Free energy of a sixteen-vertex model on the square lattice

Each edge of the infinite square lattice is empty (0) or carries a bond (1). A vertex has Boltzmann weight 1 with one bond, two bonds at a right angle or four bonds; 3 with two bonds in line; and is otherwise forbidden. Bound κ = lim Z^(1/N), where Z sums these weights on a rectangle of N vertices, with the outgoing edges free. The free energy per vertex is −kT ln κ.

Bounds are rounded outwards (lower ones down, upper ones up), and the gaps between them come from the printed numbers.

Let λₙ and μₙ be the growth factors of Z per row on an open strip and on a cylinder, with rows of n vertices. Building Z column by column instead uses a matrix S that is symmetric, because the weights are mirror symmetric. Rayleigh's principle for S, with half of a strip as trial vector, gives κ^(n−m) ≥ λₙ/λₘ for even m < n, and tr Sⁿ gives κⁿ ≤ μₙ for even n (Calkin–Wilf).

Each growth factor is the top eigenvalue of a transfer matrix T, in which a row stands for the n edges that lead to the next. Rows equivalent under spatial symmetry form one class. Entry (i, j) sums the weights of all rows of class j that can follow one of class i. Rows that are forbidden, or that nothing can follow, are left out.

With no vertices a row is one free edge, so λ₀ = 2.
Strip of 1, on 0, 1: T = [5 3; 3 4], so λ₁ = (9 + √37)/2 ≈ 7.5414.
Strip of 2, on 00, 01, 11: T = [17 12 5; 6 12 7; 5 14 10] has the characteristic factor x³ − 39x² + 299x − 194, so λ₂ ≈ 28.879.
Cylinder of 2, joined both ways round, on 00, 01, 11: T = [11 4 3; 2 6 3; 3 6 10], so μ₂ = 16.
Strip of 3, on 000, 001, 010, 011, 101, 111: T = [56 42 9 22 7 8; 21 32 11 24 8 11; 9 22 19 20 8 13; 11 24 10 26 11 19; 7 16 8 22 9 15; 8 22 13 38 15 28] maps (27, 18, 14, 16, 12, 19) to (2982, 1986, 1568, 1778, 1334, 2114), so 1986/18 ≤ λ₃ ≤ 1568/14. Numerically, λ₃ ≈ 110.83.
Cylinder of 3, on 000, 001, 011, 111: T = [36 21 15 4; 7 23 12 7; 5 12 17 9; 4 21 27 28] maps (31, 17, 15, 29) to (1814, 991, 875, 1698), so 991/17 ≤ μ₃ ≤ 1698/29. Numerically, μ₃ ≈ 58.431.
Strip of 4, on 0000, 0001, 0010, 0011, 0101, 0110, 0111, 1001, 1011, 1111: T = [185 138 66 76 20 26 34 26 26 13; 69 108 48 68 24 17 36 31 34 18; 33 48 90 54 40 19 48 13 24 20; 38 68 54 62 34 31 66 19 32 29; 10 24 40 34 40 17 44 15 30 27; 26 34 38 62 34 25 44 13 40 37; 17 36 48 66 44 22 68 18 56 55; 26 62 26 38 30 13 36 37 44 25; 13 34 24 32 30 20 56 22 40 39; 13 36 40 58 54 37 110 25 78 82] maps (40, 27, 21, 24, 14, 19, 22, 18, 16, 27) to (17093, 11355, 8937, 10132, 6034, 8036, 9479, 7676, 6831, 11515), so 11355/27 ≤ λ₄ ≤ 6034/14. Numerically, λ₄ ≈ 425.55.
Cylinder of 4, on 0000, 0001, 0011, 0101, 0111, 1111: T = [119 92 72 4 28 7; 23 80 44 14 36 10; 18 44 56 14 40 19; 2 28 28 22 32 15; 7 36 40 16 56 27; 7 40 76 30 108 82] maps (52, 27, 25, 15, 23, 45) to (11491, 5944, 5509, 3301, 5079, 9968), so 3301/15 ≤ μ₄ ≤ 9968/45. Numerically, μ₄ ≈ 220.70.

Each eigenvalue lies between a Rayleigh quotient and the largest ratio (Tv)ᵢ/vᵢ of a positive vector (Collatz–Wielandt), and what follows uses those enclosures unrounded, or the exact values. The table skips some odd n, takes the best m, and gives the least gap so far in ln κ over the estimated entropy, Δ ≈ 0.849 per vertex.
n | m | κ ≥ | κ ≤ | gap/Δ | time
1 | 0 | 3.7706 | – | – | <0.01 s
2 | 0 | 3.7999 | 4.0000 | 6.0% | <0.01 s
3 | 2 | 3.8375 | – | 4.9% | <0.01 s
4 | 2 | 3.8386 | 3.8544 | 0.48% | <0.01 s
5 | 4 | 3.8405 | – | 0.43% | <0.01 s
6 | 4 | 3.8407 | 3.8432 | 0.077% | <0.01 s
8 | 6 | 3.84119 | 3.84165 | 0.014% | <0.01 s
10 | 8 | 3.841301 | 3.841398 | 0.0030% | 0.01 s
12 | 10 | 3.841330 | 3.841352 | 0.00067% | 0.05 s
14 | 12 | 3.8413377 | 3.8413429 | 0.00016% | 0.2 s
16 | 14 | 3.8413397 | 3.8413410 | 4.0×10⁻⁵% | 0.9 s

Altogether 1.34582118 ≤ ln κ ≤ 1.34582153. With all weights raised to the powers 1 ∓ 0.002, μ₁₆ gives κ ≤ 3.8375281 and κ ≤ 3.8451656. As ln κ is convex in that power, chords to κ ≥ 3.8413397 bound its slope, the mean log weight per vertex: 0.4963 ≤ ⟨ln w⟩ ≤ 0.4978. So the entropy has 0.8480 ≤ ln κ − ⟨ln w⟩ ≤ 0.8496.